Weighted Anderson clusters for the spin-(1, ½) Heisenberg zigzag ladder with unequal legs

Each cell n ∈ ℤ has spins aₙ and bₙ of lengths 1 and ½ (ħ = 1), and

H = Σₙ [aₙ·bₙ + bₙ·aₙ₊₁ + 0.75 aₙ·aₙ₊₁ + 0.5 bₙ·bₙ₊₁].

Bound the ground-state energy per cell, e, by sharing each coupling among its copies in a finite cluster, equally and then optimally.

Gaps come from the printed, rounded bounds.

If the translates of K add up to H, then e is at least K's lowest level. All bounds are verified and rounded outwards. On the consecutive sites a₁, b₁, a₂, b₂ (written a₁…b₂), equal shares give

K = (1/2) (a₁·b₁ + a₂·b₂ + b₁·b₂) + b₁·a₂ + (3/4) a₁·a₂.

For total spin 1, with a₁ + b₁ and a₁ + b₁ + a₂ of lengths (½, ½), (3/2, ½), (½, 3/2) or (3/2, 3/2), the matrix is [[−71/72, 5√2/36, 2√2/9, √10/18], [5√2/36, −133/72, −1/18, √5/9], [2√2/9, −1/18, −37/72, √5/36], [√10/18, √5/9, √5/36, −65/72]]. The sectors of K begin at −1.875 for total spin 0 (2 multiplets), −1.9433 for 1 (4), −0.520 for 2 (3) and 1.875 for 3 (1). So e ≥ −1.944.

The lowest multiplet has ⟨a₁·b₁⟩ = 0.44 and ⟨a₂·b₂⟩ = −0.46. To first order, moving part of a positive coupling to a copy with a higher mean raises the level. Optimizing and rounding gives

K = a₁·b₁ + b₁·a₂ + 0.75 a₁·a₂ + 0.5 b₁·b₂.

For total spin 0, with a₁ + b₁ of length ½ or 3/2, the matrix is [[−41/24, −√2/12], [−√2/12, −43/24]]. The sectors of K begin at −1.875 for total spin 0, −1.832 for 1, −0.850 for 2 and 1.875 for 3. So e ≥ −1.875.

Matrix-product states of bond dimension χ give e ≤ −1.328 (χ = 2), −1.435 (χ = 4), −1.483 (χ = 8), −1.497 (χ = 16), −1.499 (χ = 32) and −1.500 (χ = 48). For 9 of the 15 clusters tried, picked by their results, the table has the lower bound with equal shares, that level's total spin, and the bound with optimized shares. A gap is the distance to −1.500 as a fraction of |e| ≈ 1.500.

cluster | spins | states | equal shares | total spin | gap | optimized | gap | time
a₁…b₂ | 4 | 36 | −1.944 | 1 | 30% | −1.875 | 25% | 0.01 s
a₁…a₃ | 5 | 108 | −1.742 | 0 | 16% | −1.658 | 11% | 0.02 s
a₁…b₃ | 6 | 216 | −1.828 | ½ | 22% | −1.620 | 8.0% | 0.05 s
a₁…a₄ | 7 | 648 | −1.674 | ½ | 12% | −1.588 | 5.9% | 0.08 s
a₁…b₄ | 8 | 1296 | −1.724 | 0 | 15% | −1.569 | 4.6% | 0.3 s
b₁…b₅ | 9 | 2592 | −1.778 | ½ | 19% | −1.555 | 3.7% | 0.3 s
a₁…a₅ | 9 | 3888 | −1.653 | 0 | 10% | −1.546 | 3.1% | 0.5 s
a₁…b₅ | 10 | 7776 | −1.697 | ½ | 13% | −1.541 | 2.7% | 0.8 s
b₁…b₆ | 11 | 15552 | −1.749 | 0 | 17% | −1.539 | 2.6% | 2 s

So −1.539 ≤ e ≤ −1.500. The lower bound comes from the row b₁…b₆, by a separate certificate that is not printed. Optimized, a₁…b₃ already beats the −1.653 of nine spins with equal shares. On b₁…b₅ optimizing gains 0.223. With the rest kept equal, reweighting aₙ·bₙ and bₙ·aₙ₊₁ alone recovers 91% of the unrounded gain; aₙ·aₙ₊₁ alone, 3%; bₙ·bₙ₊₁ alone, 10% (separate gains need not add up).

On b₁…b₆, the rounded shares below, listed from left to right, prove e ≥ −1.540. This cluster's −1.539 in the table above uses the shares before rounding. At the optimum, some state of the lowest level gives all copies of a term one mean. The means are uncertified.

term | copies' means at equal shares | new shares | common mean at the optimum | trial state
aₙ·bₙ | −0.16, −0.10, −0.36, −0.27, −0.94 | 0.13, 0.31, 0.35, 0.2, 0.01 | −0.278 | −0.296
bₙ·aₙ₊₁ | −0.94, −0.27, −0.36, −0.10, −0.16 | 0.01, 0.2, 0.35, 0.31, 0.13 | −0.278 | −0.296
aₙ·aₙ₊₁ | −1.29, −1.13, −1.13, −1.29 | 0.11, 0.265, 0.265, 0.11 | −1.125 | −1.048
bₙ·bₙ₊₁ | 0.01, −0.51, −0.08, −0.51, 0.01 | 0.04, 0.13, 0.16, 0.13, 0.04 | −0.275 | −0.244

Periodic rings have the uncertified energies per cell −1.5059 for 4 cells (inside [−1.539, −1.500]), −1.4993 for 5 (above) and −1.5011 for 6 (inside).

With coupling J on bₙ·bₙ₊₁, the cluster a₁…b₂ has these rounded best shares. The upper bounds use χ ≤ 16.

J | equal-share bound | shares of aₙ·bₙ | e ≥ | e ≤
0.25 | −1.990 | 0.9, 0.1 | −1.741 | −1.446
0.75 | −2.0625 | 0.5, 0.5 | −2.0625 | −1.564
1 | −2.25 | 0.5, 0.5 | −2.25 | −1.642
1.5 | −2.625 | 0.5, 0.5 | −2.625 | −1.820